A Peierls distortion of the extended Hubbard model on a chain with four-rings and five sites per cell at n = 1

Spin-½ electrons move on an infinite one-dimensional lattice with sites A, B, C, D and E in each cell. Each cell's bonds, with the far end's cell offset in brackets, are of four types:
  α: A–B
  β: B–C, B–D
  γ: C–E, D–E
  δ: B–E(1)
Coordination numbers are 1 for A, 4 for B, 2 for C and D, and 3 for E.

  H = Σ_bonds [−t T_ij + V q_i q_j] + Σ_sites (U/2) q_i²,

with T_ij = Σ_σ (c†_iσ c_jσ + h.c.) and q_i = n_i − 1. Here t = 1, V = 3 and U = 6. There is n = 1 electron per site, and e is the ground-state energy per site. A static distortion multiplies t by 1 + u on B–C, and by 1 − u on B–D, at an elastic cost Ku² per site, with |u| ≤ 1. For which K does the minimum of Φ = e(u) + Ku² provably lie at u ≠ 0, and where?

Bounds on e, Φ and |u| are rounded outwards (lower ones down, upper ones up), and the limits on K down. Gaps come from the printed numbers.

Lower bounds come from Anderson's argument. In a symmetry-averaged state equivalent terms have equal means, so one cell of H has the same mean as any cluster operator h with the same total coefficient for each type of term. That mean is at least the lowest level of h over all particle numbers, or the sum of these if several clusters share h. The equivalent sites are C ~ D. At u ≠ 0 only the symmetries that keep the distortion count, so some types split. The coefficients are optimized on the sites B0 C0 D0 E0 (I) and A0 B0 C0 E1 (II), and then on B0 A1 B1 C1 D1 E1 E2, there with T_ij and S_i·S_j allowed on further pairs (S_i the spin at i), in 1 s a point. Sites are named by position, so B1 is site B of cell 1. Upper bounds are from matrix-product states of bond dimension up to 56. The gap between the two is given relative to the energy 0.9166 that the undistorted trial state gains over uncorrelated sites, filled at random so as to minimize just the on-site terms. These have energy 0.

At u = 0, with sites numbered from 1 as listed, the coefficients on four sites round to
  h on I = −1.34(T_12 + T_13)/2 − 2(T_24 + T_34)/2 + 0.83 q_1² + 3.52(q_2² + q_3²)/2 + 1.58 q_4² + 1.5(q_1 q_2 + q_1 q_3)/2 + 6(q_2 q_4 + q_3 q_4)/2.
  h on II = −T_12 − 0.66 T_23 − T_24 + 3 q_1² + 2.17 q_2² + 2.48 q_3² + 1.42 q_4² + 3 q_1 q_2 + 4.5 q_2 q_3 + 3 q_2 q_4.
With 0, 1, 2, … electrons the lowest levels are about 13.43, 5.10, −0.36, −2.46, −3.301, −2.46, −0.36, 5.10, 13.43 on I; 19.57, 6.57, −2.20, −2.347, −2.350, −2.347, −2.20, 6.57, 19.57 on II. The proved minima give e ≥ [−3.3015 − 2.3496]/5 ≥ −1.1303. A separate certificate, not shown, has less rounded coefficients, and its own minima over all particle numbers give −1.1298.

At u = 0.5, the coefficients on four sites round to
  h on I = −0.86 T_12 − 0.5 T_13 − T_24 − T_34 + 1.39 q_1² + 1.05 q_2² + 3 q_3² + 1.67 q_4² − 0.53 q_1 q_2 + 3 q_1 q_3 + 3 q_2 q_4 + 3 q_3 q_4.
  h on II = −T_12 − 0.64 T_23 − T_24 + 3 q_1² + 1.61 q_2² + 1.95 q_3² + 1.33 q_4² + 3 q_1 q_2 + 3.53 q_2 q_3 + 3 q_2 q_4.
The levels are about 15.58, 5.96, 0.06, −2.07, −3.098, −2.07, 0.06, 5.96, 15.58 on I; 17.42, 5.89, −2.44, −2.587, −2.591, −2.587, −2.44, 5.89, 17.42 on II. The proved minima give e ≥ [−3.0984 − 2.5915]/5 ≥ −1.1380. A separate certificate with less rounded coefficients gives −1.1372.

The table's other lower bounds, including all those on 7 sites, come from separate certificates that are not shown. Unless stated otherwise, what follows uses the better lower bound in each row.
u | lower bound, 4 sites | lower bound, 7 sites | upper bound | gap
0 | −1.1298 | −0.9321 | −0.9166 | 1.7%
0.1 | −1.1867 | −0.9335 | – | –
0.2 | −1.1668 | −0.9375 | −0.9223 | 1.7%
0.3 | −1.1519 | −0.9443 | −0.9296 | 1.6%
0.4 | −1.1420 | −0.9549 | −0.9397 | 1.7%
0.5 | −1.1372 | −0.9695 | −0.9527 | 1.8%
0.6 | −1.1379 | −0.9879 | −0.9685 | 2.1%
0.8 | −1.1942 | −1.0343 | −1.0083 | 2.8%
1 | −1.2856 | −1.0919 | – | –

The lattice distorts if some trial state has Φ below the lower bound at u = 0:
  u = 0.2: −0.9223 is too high
  u = 0.3: −0.9296 is too high
  u = 0.4: (−0.9321 + 0.9397)/0.4² proves it for K < 0.047
  u = 0.5: (−0.9321 + 0.9527)/0.5² proves it for K < 0.082
  u = 0.6: (−0.9321 + 0.9685)/0.6² proves it for K < 0.101
  u = 0.8: (−0.9321 + 1.0083)/0.8² proves it for K < 0.119
So u ≠ 0 for every K < 0.119. The bound from four sites would prove nothing. If the trial energy at u = 0 were exact, the limit would be 0.144.

A symmetry reverses u, and e is concave in u since H is linear in it. So between grid points e lies above the chords of the lower bounds. At K = 0.095 the best trial state has Φ ≤ −1.0083 + 0.095 × 0.8² ≤ −0.9475.
range of u | slope of the chord | Φ is at least | verdict
0 to 0.1 | −0.014 | −0.9327 | excluded
0.1 to 0.2 | −0.04 | −0.9337 | excluded
0.2 to 0.3 | −0.068 | −0.9358 | excluded
0.3 to 0.4 | −0.106 | −0.9397 | excluded
0.4 to 0.5 | −0.146 | −0.9458 | excluded
0.5 to 0.6 | −0.184 | −0.9537 | possible
0.6 to 0.8 | −0.232 | −0.9735 | possible
0.8 to 1 | −0.288 | −0.9969 | possible
Solving for the crossings, and rounding outwards, leaves 0.52 ≤ |u| ≤ 1.

At K = 0.065, u = 0.8 gives Φ ≤ −0.9667, which leaves 0.61 ≤ |u| ≤ 1. At K = 0.2, u = 0 gives Φ ≤ −0.9166, which leaves |u| ≤ 0.59. At K = 0.6, u = 0 gives Φ ≤ −0.9166, which leaves |u| ≤ 0.19.